Barta and Temple with polynomials for a Coulomb-plus-quadratic potential in a ball

(a) A particle in the unit ball, with ψ = 0 on the boundary, has H = −∇² + V with V = 4r² − 2/r (ħ²/2m = 1). E₀ is its lowest energy with angular momentum ℓ = 2. Enclose E₀.
(b) As in (a), with V = 4r² − 4/r.
(c) As in (a), with V = 4r² − 6/r.

Bounds are rounded outwards (lower ones down, upper ones up), the second level without V is rounded down, and energy variances are rounded up. Gaps and percentages come from the rounded numbers as printed.

(a) Writing ψ = r²Yf(r), with Y a spherical harmonic, makes f a radial function in 7 dimensions, with ∇²f = f″ + 6f′/r and weight r⁶.

If f > 0 inside, Barta's inequality gives E₀ ≥ inf U, where U = Hf/f.

For f = (1 − r)(1 − 3r/4) = 1 − 7r/4 + 3r²/4, Hf = 17/(2r) − 7 − 3r/2 + 4r² − 7r³ + 3r⁴, and
  r(4 − 3r)(U − 179/6) = 34 − 340r/3 + 179r²/2 + 16r³ − 12r⁴ = (r − 2/3)²[(1 − r)(12 + 12r) + 165/16] + (3481/48)(r − 34/59)² ≥ 0
so E₀ ≥ 179/6 > 29.833.

Without V the second level of this sector is j² > 82, with j the second zero of the Bessel function of order 5/2. As for hydrogen, −(1/25)∇² − 2/r ≥ −(1/3)²/(1/25) = −25/9, which leaves 24/25 of the kinetic energy. As
  V + 2/r = 4r² ≥ 0
H's second level is E₁ ≥ 1968/25 − 25/9 > 75 = ρ. If E₁ ≥ ρ, then (H − E₀)(H − ρ) ≥ 0, so a state of mean energy η < ρ and variance σ² gives Temple's bounds η − σ²/(ρ − η) ≤ E₀ ≤ η.

For f = 1 − 7r/4 + 3r²/4, (H − 32)f = 17/(2r) − 39 + 109r/2 − 20r² − 7r³ + 3r⁴. Averaging over the normalized measure, ⟨rⁿ⟩ = 7/(n + 7). Then
  ‖f‖² = ⟨1 − 7r/2 + 73r²/16 − 21r³/8 + 9r⁴/16⟩ = 1 − 49/16 + 511/144 − 147/80 + 63/176 = 13/1980
  (f, (H − 32)f) = ⟨17/(2r) − 431/8 + 1033r/8 − 1157r²/8 + 551r³/8 + r⁴/4 − 21r⁵/2 + 9r⁶/4⟩ = 119/12 − 431/8 + 7231/64 − 8099/72 + 3857/80 + 7/44 − 49/8 + 63/52 = −799/411840
  ‖(H − 32)f‖² = ⟨289/(4r²) − 663/r + 4895/2 − 4591r + 17645r²/4 − 1583r³ − 597r⁴ + 607r⁵ − 71r⁶ − 42r⁷ + 9r⁸⟩ = 2023/20 − 1547/2 + 4895/2 − 32137/8 + 123515/36 − 11081/10 − 4179/11 + 4249/12 − 497/13 − 21 + 21/5 = 419/10296
so η = 32 + (−799/411840)/(13/1980) = 85729/2704 and σ² = (419/10296)/(13/1980) − (799/2704)² < 6.12. Thus E₀ ≥ 85729/2704 − 6.12/(75 − 85729/2704) > 31.563.

So 31.563 ≤ E₀ ≤ 31.705, a gap of 0.43% of the kinetic energy (33.3). Numerically (uncertified) E₀ ≈ 31.6563. On the same scale the lower bounds 29.833 and 31.563 miss it by 5.5% and 0.28%, and the upper by 0.15%.

(b) For f = (1 − r)(1 − 3r/4) = 1 − 7r/4 + 3r²/4, Hf = 13/(2r) − 7/2 − 3r + 4r² − 7r³ + 3r⁴, and
  r(4 − 3r)(U − 132/5) = 26 − 468r/5 + 396r²/5 + 16r³ − 12r⁴ = (r − 1/2)²[(1 − r)(8 + 12r) + 191/25] + (1764/25)(r − 47/84)² ≥ 0
so E₀ ≥ 132/5 = 26.4.

As for hydrogen, −(1/12)∇² − 4/r ≥ −(2/3)²/(1/12) = −16/3, which leaves 11/12 of the kinetic energy. As
  V + 4/r = 4r² ≥ 0
H's second level is E₁ ≥ 451/6 − 16/3 > 69 = ρ.

For f = 1 − 7r/4 + 3r²/4, (H − 28)f = 13/(2r) − 63/2 + 46r − 17r² − 7r³ + 3r⁴. Averaging over the normalized measure, ⟨rⁿ⟩ = 7/(n + 7). Then
  ‖f‖² = ⟨1 − 7r/2 + 73r²/16 − 21r³/8 + 9r⁴/16⟩ = 1 − 49/16 + 511/144 − 147/80 + 63/176 = 13/1980
  (f, (H − 28)f) = ⟨13/(2r) − 343/8 + 106r − 969r²/8 + 229r³/4 + 5r⁴/2 − 21r⁵/2 + 9r⁶/4⟩ = 91/12 − 343/8 + 371/4 − 2261/24 + 1603/40 + 35/22 − 49/8 + 63/52 = 7/2860
  ‖(H − 28)f‖² = ⟨169/(4r²) − 819/(2r) + 6361/4 − 3119r + 3096r² − 1084r³ − 544r⁴ + 514r⁵ − 53r⁶ − 42r⁷ + 9r⁸⟩ = 1183/20 − 1911/4 + 6361/4 − 21833/8 + 2408 − 3794/5 − 3808/11 + 1799/6 − 371/13 − 21 + 21/5 = 653/17160
so η = 28 + (7/2860)/(13/1980) = 4795/169 and σ² = (653/17160)/(13/1980) − (63/169)² < 5.66. Thus E₀ ≥ 4795/169 − 5.66/(69 − 4795/169) > 28.233.

So 28.233 ≤ E₀ ≤ 28.373, a gap of 0.42% of the kinetic energy (33.3). Numerically (uncertified) E₀ ≈ 28.3167. On the same scale the lower bounds 26.400 and 28.233 miss it by 5.8% and 0.25%, and the upper by 0.17%.

(c) For f = (1 − r)(1 − 3r/4) = 1 − 7r/4 + 3r²/4, Hf = 9/(2r) − 9r/2 + 4r² − 7r³ + 3r⁴, and
  r(4 − 3r)(U − 45/2) = 18 − 72r + 135r²/2 + 16r³ − 12r⁴ = (r − 1/2)²[(1 − r)(8 + 12r) + 62] + (9/2)(r − 1/3)² ≥ 0
so E₀ ≥ 45/2 = 22.5.

For f = (1 − r)(1 − r + r²/5) = 1 − 2r + 6r²/5 − r³/5, Hf = 6/r − 24/5 − 12r/5 + 26r²/5 − 8r³ + 24r⁴/5 − 4r⁵/5, and
  r(5 − 5r + r²)(U − 47/2) = 30 − 223r/2 + 223r²/2 − 7r³/2 − 20r⁴ + 4r⁵ = (r − 1/2)²[4r(r − 2)² + (5399/144 − 73r/2)] + (8281/144)(r − 109/182)² ≥ 0
so E₀ ≥ 47/2 = 23.5.

As for hydrogen, −(1/8)∇² − 6/r ≥ −1²/(1/8) = −8, which leaves 7/8 of the kinetic energy. As
  V + 6/r = 4r² ≥ 0
H's second level is E₁ ≥ 287/4 − 8 > 63 = ρ.

For f = 1 − 7r/4 + 3r²/4, (H − 25)f = 9/(2r) − 25 + 157r/4 − 59r²/4 − 7r³ + 3r⁴. Averaging over the normalized measure, ⟨rⁿ⟩ = 7/(n + 7). Then
  ‖f‖² = ⟨1 − 7r/2 + 73r²/16 − 21r³/8 + 9r⁴/16⟩ = 1 − 49/16 + 511/144 − 147/80 + 63/176 = 13/1980
  (f, (H − 25)f) = ⟨9/(2r) − 263/8 + 691r/8 − 1635r²/16 + 193r³/4 + 67r⁴/16 − 21r⁵/2 + 9r⁶/4⟩ = 21/4 − 263/8 + 4837/64 − 3815/48 + 1351/40 + 469/176 − 49/8 + 63/52 = 37/137280
  ‖(H − 25)f‖² = ⟨81/(4r²) − 225/r + 3913/4 − 8381r/4 + 35441r²/16 − 6247r³/8 − 7711r⁴/16 + 442r⁵ − 79r⁶/2 − 42r⁷ + 9r⁸⟩ = 567/20 − 525/2 + 3913/4 − 58667/32 + 248087/144 − 43729/80 − 4907/16 + 1547/6 − 553/26 − 21 + 21/5 = 175/3744
so η = 25 + (37/137280)/(13/1980) = 67711/2704 and σ² = (175/3744)/(13/1980) − (111/2704)² < 7.12. Thus E₀ ≥ 67711/2704 − 7.12/(63 − 67711/2704) > 24.853.

So 24.853 ≤ E₀ ≤ 25.042, a gap of 0.56% of the kinetic energy (33.5). Numerically (uncertified) E₀ ≈ 24.9411. On the same scale the lower bounds 22.500, 23.500 and 24.853 miss it by 7.3%, 4.3% and 0.26%, and the upper by 0.30%.